Casimir bounds for Ni₆Cr₃ as a polyhedron of 10 triangles and 2 quadrilaterals

Sites 1, 2, 3, 5, 7, 9 are Ni²⁺ (s = 1); sites 4, 6, 8 are Cr³⁺ (s = 3/2). H = Σ J Sᵢ·Sⱼ over 19 bonds (model values, cm⁻¹):
J = 20 on 1–2, 2–3, 2–4, 3–6, 5–9, 6–7, 7–9, 8–9
J = 16 on 1–6, 2–8, 3–4, 4–6, 4–8, 4–9, 5–6, 6–8, 7–8
J = 8 on 1–8, 4–5
Bound E₀, the lowest of its 46,656 energies, by splitting H into solvable pieces.

Bounds are rounded outwards (lower ones down, upper ones up). Gaps, the slack and its shares come from the printed numbers.

If H is a sum of pieces, E₀ is at least the sum of their lowest eigenvalues. S(A) sums the spins on the sites A, so S(A)² = Σ s(s+1) + 2Σ Sᵢ·Sⱼ. Two such spins of sizes a and b, coupled to c (written a ⊗ b → c), have S(A)·S(B) = [c(c+1) − a(a+1) − b(b+1)]/2. Images are under (1 5)(2 9)(3 7)(4 8).

Minimizing each bond, E₀ ≥ −4×20×1×(1 + 1) − 6×16×1×(3/2 + 1) − 2×8×1×(3/2 + 1) − 4×20×1×(3/2 + 1) − 3×16×(3/2)×(3/2 + 1) = −820. That would need S₄·S(2,3,5,6,8,9) = −4×2.5 − 2×3.75 = −17.5, below its minimum −12.

A star is a site with some of its neighbours. A linear program shares the couplings among stars:
  8 S₆·S(1,3,4,5,7,8) ≥ −8×(3/2)×(7 + 1) = −96
  4 S₄·S(2,3,6,8,9) ≥ −4×(3/2)×(6 + 1) = −42; likewise S₈·S(2,4,6,7,9)
  12 S₂·S(1,3,4,8) ≥ −12×1×(5 + 1) = −72; likewise S₉·S(4,5,7,8)
  4 S₆·S(3,4,7,8) ≥ −4×(3/2)×(5 + 1) = −36
  8 S₁·S(2,6,8) ≥ −8×1×(4 + 1) = −40; likewise S₅·S(4,6,9)
  8 S₃·S(2,4,6) ≥ −8×1×(4 + 1) = −40; likewise S₇·S(6,8,9)
  4 S₄·S(2,3,8) ≥ −4×(3/2)×(7/2 + 1) = −27; likewise S₈·S(4,7,9)
Pairs in several pieces get their full J: 12 + 8 = 20 on 1–2, 2–3; 2×8 = 16 on 1–6; 12 + 2×4 = 20 on 2–4; 12 + 4 = 16 on 2–8; 8 + 2×4 = 16 on 3–4, 4–6; 2×8 + 4 = 20 on 3–6; 4×4 = 16 on 4–8 (and pairs equivalent by symmetry). So E₀ ≥ −96 − 2×42 − 2×72 − 36 − 2×40 − 2×40 − 2×27 = −574. No weights do better: ⟨Sᵢ·Sⱼ⟩ = −2 on 1–2, 5–9; −1.5 on 1–6, 1–8, 2–4, 2–8, 4–5, 4–9, 5–6, 8–9; −1 on 2–3, 7–9; −1.75 on 3–4, 7–8; −2.25 on 3–6, 4–6, 6–7, 6–8; −3.5 on 4–8 obeys all such inequalities at this energy. But it makes S(4,6,8)² = 11.25 + 2×(−2×2.25 − 3.5) = −4.75, below its minimum 0.75.

Adding triangles:
  2 S₂·S(1,3,4,8) ≥ −2×1×(5 + 1) = −12; likewise S₉·S(4,5,7,8)
  14 S₆·S(1,3,5,7) ≥ −14×(3/2)×(4 + 1) = −105
  5 S₂·S(1,3,4) ≥ −5×1×(7/2 + 1) = −22.5; likewise S₉·S(5,7,8)
  3 S₂·S(1,3,8) ≥ −3×1×(7/2 + 1) = −13.5; likewise S₉·S(4,5,7)
  2 S₁·S(2,6) ≥ −2×1×(5/2 + 1) = −7; likewise S₅·S(6,9)
  4 S(1,2,8)² ≥ 4×(1/2)×(3/2) = 3; likewise S(4,5,9)²
  5 S(2,3,4)² ≥ 5×(1/2)×(3/2) = 3.75; likewise S(7,8,9)²
  1.5 S(2,4,8)² ≥ 0; likewise S(4,8,9)²
  3 S(3,4,6)² ≥ 0; likewise S(6,7,8)²
  5 S(4,6,8)² ≥ 5×(1/2)×(3/2) = 3.75
Pairs in several pieces get their full J: 8 + 5 + 3 + 2×2 = 20 on 1–2; 14 + 2 = 16 on 1–6; 10 + 5 + 3 + 2 = 20 on 2–3, 2–4; 8 + 2×3 + 2 = 16 on 2–8; 10 + 6 = 16 on 3–4, 4–6; 14 + 6 = 20 on 3–6; 10 + 2×3 = 16 on 4–8 (and pairs equivalent by symmetry). Subtract the squares' s(s+1) terms, 45×2 + 51×3.75 = 281.25. So E₀ ≥ −2×12 − 105 − 2×22.5 − 2×13.5 − 2×7 + 2×3 + 2×3.75 + 3.75 − 281.25 = −479. Bicliques such as S(2,6)·S(1,3,4,8) gain nothing.

Any state's mean energy bounds E₀ from above. A collinear state with 2, 6, 9 down frustrates 1–8, 3–4, 4–5, 4–8, 7–8 and gives −2×36 − 4×30 − 4×24 − 4×20 + 2×12 + 2×24 + 36 = −260. In a coupled state Sᵢ acts as gᵢS(A) (projection theorem), with g = 1 at first. Joining A to B adds the energy K times the product S(A)·S(B), where K = Σ J gᵢgⱼ over the bonds between them:
  Align S(3,8) to 5/2: g = 2/5 for s = 1 and 3/5 for s = 3/2.
  Align S(5,7) to 2: g = 1/2.
  Align S(6,9) to 5/2: g = 2/5 for s = 1 and 3/5 for s = 3/2.
  S(3,8) with S₄, 5/2 ⊗ 3/2 → 3: product (12 − 8.75 − 3.75)/2 = −0.25, K = 16×(2/5) + 16×(3/5) = 16, energy −4; g scales by (8.75 − 0.25)/12 = 17/24 and 7/24.
  S₁ with S(3,4,8), 1 ⊗ 3 → 4: product (20 − 2 − 12)/2 = 3, K = 8×(17/40) = 3.4, energy 10.2; g scales by (2 + 3)/20 = 1/4 and 3/4.
  S(1,3,4,8) with S₂, 4 ⊗ 1 → 3: product (12 − 20 − 2)/2 = −5, K = 20×(1/4) + 20×(17/80) + 20×(7/32) + 16×(51/160) = 18.725, energy −93.625; g scales by (20 − 5)/12 = 5/4 and −1/4.
  S(1,2,3,4,8) with S(5,7), 3 ⊗ 2 → 5: product (30 − 12 − 6)/2 = 6, K = 8×(35/128)×(1/2) + 16×(51/128)×(1/2) = 137/32, energy 25.6875; g scales by (12 + 6)/30 = 3/5 and 2/5.
  S(1…5,7,8) with S(6,9), 5 ⊗ 5/2 → 5/2: product (8.75 − 30 − 8.75)/2 = −15, K = 18.065, energy −270.975.
So E₀ ≤ −4 + 10.2 − 93.625 + 25.6875 − 270.975 = −332.7125, with S = 5/2.

method | certified E₀ | relative gap to −348.12
19 bonds | ≥ −820.00 | 136%
+ 209 stars | ≥ −574.00 | 65%
+ 11 triangles | ≥ −479.00 | 38%
+ 40 bicliques | ≥ −479.00 | 38%
+ mixtures of S(A)², S(B)², S(A)·S(B) (0.4 s) | ≥ −360.99 | 3.7%
SDP, ⟨O†O⟩ ≥ 0 for O linear in the spins (20 moments, <0.1 s) | ≥ −506.93 | 46%
SDP, O quadratic (366 moments, 0.3 s) | ≥ −350.71 | 0.74%
collinear | ≤ −260.00 | 25%
coupled | ≤ −332.71 | 4.4%
matrix-product state (78 multiplets kept, S = 3/2, 1 s) | ≤ −348.12 | 0

Uncertified ⟨Sᵢ·Sⱼ⟩, averaged over images, in the matrix-product state (coupled state in brackets): −1.30 (−1.23) on 1–2, −1.67 (−1.74) on 1–6, 0.21 (1.05) on 1–8, −1.09 (−1.13) on 2–3, −0.92 (−1.26) on 2–4, −0.80 (−1.29) on 2–8, −0.29 (0.55) on 3–4, −1.55 (−1.62) on 3–6, −1.20 (−1.81) on 4–6, −1.88 (−0.15) on 4–8. The last split's slack, −348.12 + 479 = 130.88, divides among its pieces by how far their means in that state (from unrounded correlations) exceed their minima:
piece | mean | minimum | share with images
4 S(1,2,8)² | 16 | 3 | 20%
5 S(2,3,4)² | 15.7 | 3.75 | 18%
3 S(3,4,6)² | 10.2 | 0 | 16%
14 S₆·S(1,3,5,7) | −90 | −105 | 11%
5 S₂·S(1,3,4) | −16.6 | −22.5 | 9%
5 S(4,6,8)² | 13.5 | 3.75 | 7%
3 S₂·S(1,3,8) | −9.6 | −13.5 | 6%
2 S₂·S(1,3,4,8) | −8.2 | −12 | 6%
1.5 S(2,4,8)² | 3.4 | 0 | 5%
2 S₁·S(2,6) | −5.9 | −7 | 2%